Dicke model of 5 + 10 + 50 qubits with a direct dipole coupling

Qubits with Pauli matrices X, Y, Z form groups of N = 5, 10 and 50, and Σₛ sums over group s. They couple to an untruncated mode through q = a + a† and yₛ = ΣₛXᵢ/√Nₛ. In units of a's quantum,
H = a†a + 0.25Σ₁Zᵢ + 0.75Σ₂Zᵢ + 2Σ₃Zᵢ + 0.3qy₁ + 0.6qy₂ + 0.5qy₃ + 0.25y₃².
Enclose the ground energy E over all spin sectors, and ⟨q²⟩.

Bounds are rounded outwards (lower ones down, upper ones up), and product states' energies are rounded up. Gaps come from the printed numbers.

With |A|² = A†A, a†a = |a − a†|²/4 + q²/4 − 1/2, so the commuting coordinates x = (q, y₁, y₂, y₃) have the potential xᵀKx/4, with K = [1, 0.6, 1.2, 1; 0.6, 0, 0, 0; 1.2, 0, 0, 0; 1, 0, 0, 1]. The qubits' splittings are Δ = 0.5, 1.5, 4. If each group were an oscillator (Holstein–Primakoff), the squared frequencies would be the eigenvalues of diag(1, 0.5, 1.5, 4)(K + diag(0, 0.5, 1.5, 4)), so z⁴ − 23.5z³ + 66.7225z² − 4.0675z − 9.9 = 0 and z ≈ −0.338, 0.458, 3.17, 20.2. A negative root means that ⟨X⟩ = 0 is unstable at large N, so there is no estimate. A product state with ⟨X⟩ = 0.945, 0.807, 0.152, and each mode in its best Gaussian state, gives E ≤ −110.446. Ritz's method on 3822 permutation-symmetric states about it gives E ≤ −110.553, a gain of C ≈ 0.107.

From below, subtract |A|²/4 for one operator A on each mode and each qubit, as if the ground state were a Gaussian in x.
For a: A = (a − a†) + 0.785q + 0.94y₁ + 0.789y₂ + 0.194y₃. Its commutator leaves (0.785 − 1)/2 = −0.1075.
For a qubit of group 1: A = −icY + 1.236(X − y₁/√5) + (0.168q + 0.64y₁ − 0.147y₂ − 0.007y₃)/√5. Its own X has the weight 1.236 + (0.64 − 1.236)/5 = 1.1168, so c = 0.5/1.1168 ≈ 0.44771 makes the commutator supply 0.25Z. In the sum over the group, Σ(X − y/√N)² = N − y² and its cross terms cancel, so the group costs 5(c² + 1.236²)/4 ≤ 2.161.
For a qubit of group 2: A = −icY + 1.597(X − y₂/√10) + (0.454q − 0.473y₁ + 1.378y₂ − 0.017y₃)/√10. Its own X has the weight 1.597 + (1.378 − 1.597)/10 = 1.5751, so c = 1.5/1.5751 ≈ 0.95232, and the cost is 10(c² + 1.597²)/4 ≤ 8.644.
For a qubit of group 3: A = −icY + 2.008(X − y₃/√50) + (0.383q − 0.083y₁ − 0.058y₂ + 2.234y₃)/√50. Its own X has the weight 2.008 + (2.234 − 2.008)/50 = 2.01252, so c = 4/2.01252 ≈ 1.98756, and the cost is 50(c² + 2.008²)/4 ≤ 99.781.
Let W's rows be the linear forms in x that end each A. What is left of K is
K + diag(0, 1.236², 1.597², 2.008²) − WᵀW = [0.002746, 0.001111, 0.001933, 0.000982; 0.001111, 0.003878, −0.0006, −0.000499; 0.001933, −0.0006, 0.004031, −0.001097; 0.000982, −0.000499, −0.001097, 0.003334].
That is positive semidefinite, with the nonzero pivots 0.0027, 0.0034, 0.0021, 5.6e-4, so E ≥ −0.1075 − 2.161 − 8.644 − 99.781 = −110.6935.

With more digits, and with parts of W left out:
restriction | lower bound | gap/C | time
no x in the mode's A (adiabatic) | −110.960 | 3.8 | 20 ms
W diagonal | −113.147 | 24 | 20 ms
no q in the qubits' A | −110.987 | 4.1 | 20 ms
no y in the mode's A | −110.952 | 3.7 | 20 ms
no restriction | −110.685 | 1.2 | 20 ms

Re-optimized squares give H + 0.05q² ≥ −109.601 and H − 0.01q² ≥ −111.003. Subtracting E ≤ −110.553 and dividing shows 19.04 ≤ ⟨q²⟩ ≤ 45 in the ground state, where a's vacuum has 1.

With one thing changed, and C taken afresh in each row:
change | product state's ⟨X⟩ | its energy | oscillator estimate | E | gap/C
mode–qubit couplings × 0.25 | 0, 0, 0 | −108.5000000 | −108.5297890 | [−108.5295592, −108.5295494] | 3.3e-4
× 0.5 | 0, 0, 0 | −108.50000 | −108.58633 | [−108.58560, −108.58537] | 0.0027
× 0.75 | 0.45, 0.231, 0.027 | −108.510 | unstable | [−108.766, −108.750] | 0.067
× 1.5 | 0.995, 0.979, 0.486 | −126.418 | unstable | [−126.603, −126.505] | 1.1
× 2 | 0.999, 0.996, 0.799 | −168.773 | unstable | [−168.935, −168.824] | 2.2
each N × 4 | 0.945, 0.807, 0.152 | −442.518 | unstable | [−442.751, −442.624] | 1.2
each N × 20 | 0.945, 0.807, 0.151 | −2213.570 | unstable | [−2213.802, −2213.675] | 1.2